The ground-state spin of spins 5/2 on a centred wheel with 6 spokes

All 7 sites have spin s = 5/2. H = Σ J Sᵢ·Sⱼ over 12 bonds:
J = 4 on 1–2, 1–6, 2–3, 3–4, 4–5, 5–6
J = 1 on 1–7, 2–7, 3–7, 4–7, 5–7, 6–7
Without diagonalizing, which total spin from 1/2 to 35/2 has the least energy E(S)? M is the total Sᶻ.

Bounds are rounded outwards (lower ones down, upper ones up). Differences and the percentage come from the printed bounds.

Lieb–Mattis fails on the loop 1–2–7–1, with its 3 antiferromagnetic bonds. A best collinear state turns 2, 4, 6 down and frustrates 1–7, 3–7, 5–7, for an energy −187.5 + 2×18.75 = −150 and |M| = 5/2.

S(A) sums the spins on the sites A, and a ⊗ b → c gives the sizes of two spins and of their sum. In a coupled state Sᵢ acts as gᵢS(A) (projection theorem), with g = 1 at first. Joining A to B adds the energy K times the product S(A)·S(B), where K = Σ J gᵢgⱼ over the bonds between them:
  Align S(1,5) to 5: g = 1/2.
  Align S(2,4) to 5: g = 1/2.
  S(2,4) with S₃, 5 ⊗ 5/2 → 5/2: product (8.75 − 30 − 8.75)/2 = −15, K = 2×4×(1/2) = 4, energy −60; g scales by (30 − 15)/8.75 = 12/7 and −5/7.
  S(2,3,4) with S₆, 5/2 ⊗ 5/2 → 5: product (30 − 8.75 − 8.75)/2 = 6.25, K = 0, energy 0; g scales by 1/2 and 1/2.
  S(1,5) with S(2,3,4,6), 5 ⊗ 5 → 0: product (0 − 30 − 30)/2 = −30, K = 2×4×(3/7)×(1/2) + 2×4×(1/2)×(1/2) = 26/7, energy −780/7.
So min E ≤ −60 − 780/7 = −1200/7, with S = 5/2 carried by S₇. A matrix-product state certifies E(3/2) ≤ −176.47. Any sector with a lower bound above that is out.

Split H − 10.5M into solvable pieces, whose minima add up to a lower bound. M′ is a piece's own M:
  1.75 S₁·S₂ − 3.5M′ is least at 5/2 ⊗ 5/2 → 1: 1.75×(−7.75) − 3.5×1 = −17.0625; likewise S₁·S₆, S₂·S₃, S₃·S₄, S₄·S₅ and S₅·S₆
  0.875 S₁·S(2,6) is least at 5/2 ⊗ 5 → 5/2: 0.875×(−15) = −13.125; likewise S₂·S(1,3), S₃·S(2,4), S₄·S(3,5), S₅·S(4,6) and S₆·S(1,5)
  0.25 S(1,2,7)² − 1.75M′ is least at spin 5/2: 0.25×8.75 − 1.75×(5/2) = −2.1875; likewise S(1,6,7)², S(2,3,7)², S(3,4,7)², S(4,5,7)² and S(5,6,7)²
Bonds in several pieces get their full J: 1.75 + 2×0.875 + 0.5 = 4 on 1–2; 2×0.5 = 1 on 1–7 (and bonds equivalent by symmetry). The pieces' fields total 2×3.5 + 2×1.75 = 10.5 on 1…6; 6×1.75 = 10.5 on 7. Subtract the squares' s(s+1) terms, 39.375. The sum is −6×17.0625 − 6×13.125 − 6×2.1875 − 39.375 = −233.625, so at M = S, E(S) ≥ −233.625 + 10.5S. That reaches −176.47 at S ≈ 5.44, and excludes S ≥ 11/2.

A moment bound minimizes ⟨H⟩ requiring only ⟨O†O⟩ ≥ 0 for spin polynomials O of a given degree (at degree 3, scalars and vectors on connected sites), and that S² acts as S(S+1) in the moments used. Optimality adds two facts about a sector's lowest state: ⟨[H, Sᵢ·Sⱼ×Sₖ]⟩ = 0, and ⟨[O, [H, O]]⟩ ≥ 0 for O = Σ c Sᵢ·Sⱼ. Certified bounds on E(S) (costs are for S = 3/2), with a dash where one wasn't run:
S | multiplets | degree 1 (4 moments, <0.1 s) ≥ | degree 2 (34, <0.1 s) ≥ | + optimality (34, <0.1 s) ≥ | + degree 3 (155, 0.5 s) ≥ | trial ≤
1/2 | 1050 | −210.36 | −174.93 | −174.80 | −174.77 | −174.44
3/2 | 1974 | −211.64 | −176.86 | −176.75 | −176.50 | −176.47
5/2 | 2666 | −210.01 | −176.06 | −175.96 | −175.75 | −175.73
7/2 | 3060 | −205.65 | −170.86 | – | – | –
9/2 | 3150 | −198.62 | −162.93 | – | – | –
11/2 | 2975 | −188.90 | −152.28 | – | – | –
At S = 1/2 the degree 3 minimization didn't converge, so that bound holds but may be needlessly low.
The spins not listed are already excluded.

Degree 1 removes none; degree 2 removes S = 1/2, 5/2, 7/2 and 9/2. E(3/2) is enclosed to 0.03 (0.017% of 176.47). So the ground state has S = 3/2, and not the collinear 5/2. The lowest level of another spin lies between −175.75 + 176.47 = 0.72 and −175.73 + 176.5 = 0.77 higher. In H − hM, no higher spin crosses before h = 0.72.

Uncertified mean ⟨Sᶻᵢ⟩ at M = S = 3/2 in the last relaxation (trial state in brackets): −0.10 (−0.10) on {1…6}, 2.10 (2.10) on {7}.